Classical spins with off-diagonal terms on the lattice of corner-sharing octahedra, with J₁, Γ₁ and J₂′

The infinite lattice of corner-sharing octahedra consists of the integer points (x, y, z) with exactly one odd coordinate, with metric R² = x² + y² + z². Each site has a classical unit vector S in three dimensions, and each pair of class 1 has the energy J₁ S·S′ − Γ₁ n_αn_β(S_αS′_β + S_βS′_α) and each pair of class 2′ has the energy J₂′ S·S′. For the separation (x, y, z) from S to S′, n is the shortest integer vector along it, and α, β are the axes on which n is not zero.

class | R² | example | pairs per site
1 | 2 | (1,0,0) to (0,1,0) | 4
2′ | 4 | (−1,0,0) to (1,0,0), ends share 4 class-1 neighbours | 1

Bound the ground-state energy per site, E₀, for (J₁, Γ₁, J₂′) = (−3, −2, 1), (1, 1, 2), (1, −3, −1) and (−2, 5, −1).

Lower bounds given as decimals are rounded down. Gaps come from the printed bounds.

The Luttinger–Tisza method relaxes |S| = 1 on every site to ⟨|S|²⟩ = 1 on average. The energy is then a quadratic form in Fourier modes, so E₀ ≥ min λ(k), where λ is the lowest eigenvalue of Λ = ½ Σ M e^(ik·r), summed over the separations r from one sublattice to another, with M the matrix of a bond S·MS′. Here k·r = ux + vy + wz, and the sublattices are those of (0,0,1), (0,1,0) and (1,0,0). The nonzero upper entries are
Λ(1x,1x) = Λ(1y,1y) = Λ(1z,1z) = J₂′ cos 2w
Λ(1x,2x) = Λ(1y,2y) = Λ(1z,2z) = 2J₁ cos v cos w
Λ(1x,3x) = Λ(1y,3y) = Λ(1z,3z) = 2J₁ cos u cos w
Λ(1x,3z) = Λ(1z,3x) = 2Γ₁ sin u sin w
Λ(1y,2z) = Λ(1z,2y) = 2Γ₁ sin v sin w
Λ(2x,2x) = Λ(2y,2y) = Λ(2z,2z) = J₂′ cos 2v
Λ(2x,3x) = Λ(2y,3y) = Λ(2z,3z) = 2J₁ cos u cos v
Λ(2x,3y) = Λ(2y,3x) = 2Γ₁ sin u sin v
Λ(3x,3x) = Λ(3y,3y) = Λ(3z,3z) = J₂′ cos 2u

Symmetric points of the zone, with some exact eigenvalues, are:
k₁ = (0°, 0°, 0°): J₂′ − 2J₁ (×6), 4J₁ + J₂′ (×3)
k₂ = (90°, 0°, 0°): −J₂′ (×3), J₂′ − 2J₁ (×3), 2J₁ + J₂′ (×3)
k₃ = (90°, 90°, 0°): −2Γ₁ − J₂′ (×2), −J₂′ (×2), 2Γ₁ − J₂′ (×2), J₂′ (×3)
k₄ = (90°, 90°, 90°): −2Γ₁ − J₂′ (×5), 2Γ₁ − J₂′ (×3), 4Γ₁ − J₂′

For (−3, −2, 1), the largest singular value of M is 5 in class 1 and 1 in class 2′, so term by term E₀ ≥ −4·5 − 1 = −21.
In floating point, λ = −11, −5, −5, −9 at the symmetric points. The least found is −11, at k₁. A grid of N steps along each reciprocal period misses at most B(2π/N)²/8, where B sums bounds on Λ's second derivatives in those phases. With B = 18, the grids N = 8, 64, 8192 (refined only where needed, in interval arithmetic) each have the least λ = −11, and so prove E₀ ≥ −12.4, −11.022, −11.0001, in 1 s.
Parallel spins along (0,0,−1) have energies per site, coupling by coupling, of (−12, 0, 1) and E = −11. So −11.0001 ≤ E₀ ≤ −11. Relative to the size of the upper bound, the gaps were 91% (terms) and 0.00091% (Luttinger–Tisza, all from the grid and rounding).

For (1, 1, 2), the largest singular value of M is 2 in class 1 and 2 in class 2′, so term by term E₀ ≥ −4·2 − 2 = −10.
Here λ = 0, −2, −4, −4 at the symmetric points. The least found is −4, at k₃ and k₄. With B = 12, the grids N = 8, 64, 256 each have the least λ = −4, and so prove E₀ ≥ −4.93, −4.015, −4.0010, in 10 s.
Coplanar spins with periods (2,2,0), (2,0,2), (0,2,2), pointing along [−1,1,0] at (1,0,0); [−1,0,−1] at (0,1,0); [0,1,1] at (0,0,1); [1,−1,0] at (3,0,0); [1,0,1] at (2,1,0); [0,−1,−1] at (2,0,1), have energies (0, −2, −2) and E = −4. So −4.0010 ≤ E₀ ≤ −4. The gaps were 150% (terms) and 0.025% (Luttinger–Tisza, all from the grid and rounding).

For (1, −3, −1), the largest singular value of M is 4 in class 1 and 1 in class 2′, so term by term E₀ ≥ −4·4 − 1 = −17.
Here λ = −3, −3, −5, −11 at the symmetric points. The least found is −11, at k₄. With B = 15, the grids N = 8, 64, 8192 each have the least λ = −11, and so prove E₀ ≥ −12.2, −11.019, −11.0001, in 0.6 s.
Noncoplanar spins with periods (2,2,0), (2,0,2), (0,2,2), pointing along [1,0,0] at (1,0,0); [0,1,0] at (0,1,0); [0,0,1] at (0,0,1); [−1,0,0] at (3,0,0); [0,−1,0] at (2,1,0); [0,0,−1] at (2,0,1), have energies (0, −12, 1) and E = −11. So −11.0001 ≤ E₀ ≤ −11. The gaps were 55% (terms) and 0.00091% (Luttinger–Tisza, all from the grid and rounding).

For (−2, 5, −1), the largest singular value of M is 7 in class 1 and 1 in class 2′, so term by term E₀ ≥ −4·7 − 1 = −29.
Here λ = −9, −5, −9, −9 at the symmetric points. The least found is −9, at k₁, k₃ and k₄. With B = 24, the grids N = 8, 32 each have the least λ = −9, and so prove E₀ ≥ −10.9, −9.12, in 3 s.
Parallel spins along (−1,0,0) have energies (−8, 0, −1) and E = −9. So −9.12 ≤ E₀ ≤ −9. The gaps were 222% (terms) and 1.3% (Luttinger–Tisza, all from the grid and rounding).